Density-matrix conditions for an 11-site piece of the triangular lattice in the attractive Hubbard model

The sites, with one orbital each, lie on a triangular grid:

 1   2
   3       4   5
     6   7   8
   9      10  11

The 15 nearest-neighbour bonds are 1–2–3, 4–5, 6–7–8, 10–11, 1–3, 3–6, 4–7, 4–8, 5–8, 6–9, 7–10, 8–10 and 8–11. The Hamiltonian is H = −t Σ hᵢⱼ + U Σ nᵢ↑nᵢ↓, where hᵢⱼ = Σσ (c†ᵢσ cⱼσ + h.c.) hops along a bond. Here t = 1 and U = −2, so energies are in units of t.

We bound E₀, the lowest energy of this finite lattice model with 11 electrons and any spin, by minimizing ⟨H⟩ under conditions that every two-electron density matrix obeys. The dual solutions are verified in interval arithmetic.

Bounds are rounded outwards (lower ones down, upper ones up, after a tiny safety margin that can shift even round values). Gaps, gains and their percentages come from the printed numbers.

The one-electron levels are −3.299, −2.230, −1.192, −1, −0.078, 0.592, 1 (twice), 1.435, 1.573 and 2.198, so 11 free electrons leave an open shell, with one in the orbital at 0.592. The best determinant found gives E₀ ≤ −20.851 and a Lanczos vector of spin 1/2 over 213,444 determinants gives E₀ ≤ −21.358, a correlation energy of 0.507.

Averaged over spin rotations and the four permutations of the sites that preserve H, the one- and two-electron density matrices have 1645 distinct entries, which fix ⟨H⟩ and are tied by ⟨Σnᵢ⟩ = 11 and ⟨c†c(Σnᵢ − 11)⟩ = 0. Condition D asks for ⟨A†A⟩ ≥ 0 for every combination A of products cc, which gives blocks of 66 singlet and 55 triplet pairs. Alone, it lets all 55 electron pairs take the ground state of two electrons with the one-body terms divided by 10. That energy is at least −2.0811 for a singlet and −0.5529 for a triplet, so E₀ ≥ 55×(−2.0811) = −114.4605. This puts 5.89 electrons in one orbital.

Q does the same for c†c†, and G for c†c less a constant, with 121 charge and 121 spin operators. T1 and T2 ask for ⟨A†A + AA†⟩ ≥ 0 with A made of ccc or of c†cc, in which three-electron terms cancel. Here their terms lie on at most two sites or on one of the 22 connected triples. Symmetry splits the blocks further.

conditions | largest block | seconds | E₀ ≥ | gap/correlation energy
DQ | 40 | 1.2 | −110.001 | 17484%
DG | 69 | 2.9 | −21.935 | 114%
DQG | 69 | 5.3 | −21.755 | 78%
DQG + T1 | 87 | 5.1 | −21.730 | 73%
DQG + T2 terms within a bond | 69 | 3.9 | −21.754 | 78%
DQG + T2 terms on any two sites | 191 | 8.6 | −21.708 | 69%
DQG + T1 + T2 | 269 | 14 | −21.618 | 51%
DQG at Sᶻ = ½, without the spin average | 137 | 58 | −21.522 | 32%

The optima found violate the missing conditions by these lowest eigenvalues, for A with a unit vector of coefficients over distinct products of spin orbitals.

optimum | Q (singlet, triplet) | G (charge, spin) | T1 (spin ½, 3/2) | T2 (spin ½, 3/2)
D | −3.0, −3.0 | −16, −26 | −3.6, −3.5 | −26, −26
DQ | imposed | −0.23, −4.5 | −0.50, −0.50 | −4.5, −4.5
DG | −0.12, −0.046 | imposed | −0.028, −0.011 | −0.049, −0.023
DQG | imposed | imposed | −0.021, −0.014 | −0.020, −0.013
DQG + T1 | imposed | imposed | imposed | −0.015, −0.010

A most violated T2 operator at the DQG optimum has 2%, 70% and 28% of its weight on one, two and three sites. Of the 0.137 that T1 and T2 gain together, T1 alone brings 18% and T2 within bonds 1%. Taking one block out of DQG lowers its unrounded bound by 88.246 for G's spin block, 0.068 for Q's singlets, 0.038 for G's charge block, 0.025 for D's triplets, 0.020 for D's singlets and 0.016 for Q's triplets. Some of the uncertified optimal moments compare with the symmetry-averaged trial state's as follows.

moment | DQ | DQG | all five | trial state
⟨n₁⟩ | 1.000 | 0.800 | 0.789 | 0.754
⟨n₃⟩ | 1.000 | 0.912 | 0.890 | 0.902
⟨n₄⟩ | 1.000 | 0.820 | 0.839 | 0.775
⟨n₅⟩ | 1.000 | 1.178 | 1.191 | 1.168
⟨n₆⟩ | 1.000 | 1.117 | 1.125 | 1.133
⟨n₁↑n₁↓⟩ | 5.000 | 0.257 | 0.244 | 0.198
⟨n₃↑n₃↓⟩ | 5.000 | 0.304 | 0.279 | 0.239
⟨n₄↑n₄↓⟩ | 5.000 | 0.254 | 0.255 | 0.203
⟨n₅↑n₅↓⟩ | 5.000 | 0.445 | 0.449 | 0.408
⟨n₆↑n₆↓⟩ | 5.000 | 0.397 | 0.391 | 0.354
⟨h₁₂⟩ | 0.000 | 1.322 | 1.305 | 1.420
⟨h₁₃⟩ | 0.000 | 0.941 | 0.979 | 0.970
⟨h₃₆⟩ | 0.000 | 0.965 | 0.948 | 1.036
⟨h₄₅⟩ | 0.000 | 1.166 | 1.143 | 1.250
⟨h₄₇⟩ | 0.000 | 0.833 | 0.827 | 0.827
⟨S₁·S₂⟩ | 0.000 | −0.117 | −0.120 | −0.137
⟨S₁·S₃⟩ | 0.000 | −0.070 | −0.078 | −0.068
⟨S₃·S₆⟩ | 0.000 | −0.063 | −0.067 | −0.068
⟨S₄·S₅⟩ | 0.000 | −0.098 | −0.098 | −0.111
natural occupation 5 | 1.000 | 1.853 | 1.833 | 1.938
natural occupation 6 | 1.000 | 0.899 | 0.852 | 0.992
natural occupation 7 | 1.000 | 0.164 | 0.224 | 0.069

As U varies, the first three rungs give these lower bounds.

U | best determinant | trial spin | E₀ ≤ | DQ | DG | DQG | last gap/correlation energy
−4 | −27.446 | 1/2 | −28.904 | −220.001 | −30.413 | −30.120 | 83%
1 | −12.213 | 1/2 | −12.364 | −12.946 | −12.481 | −12.436 | 48%
2 | −9.504 | 1/2 | −10.120 | −11.688 | −10.519 | −10.396 | 45%
4 | −5.530 | 1/2 | −6.820 | −10.105 | −7.843 | −7.651 | 64%
8 | −2.946 | 1/2 | −3.835 | −8.266 | −5.041 | −4.857 | 115%
16 | −1.494 | 1/2 | −2.021 | −6.306 | −2.831 | −2.736 | 136%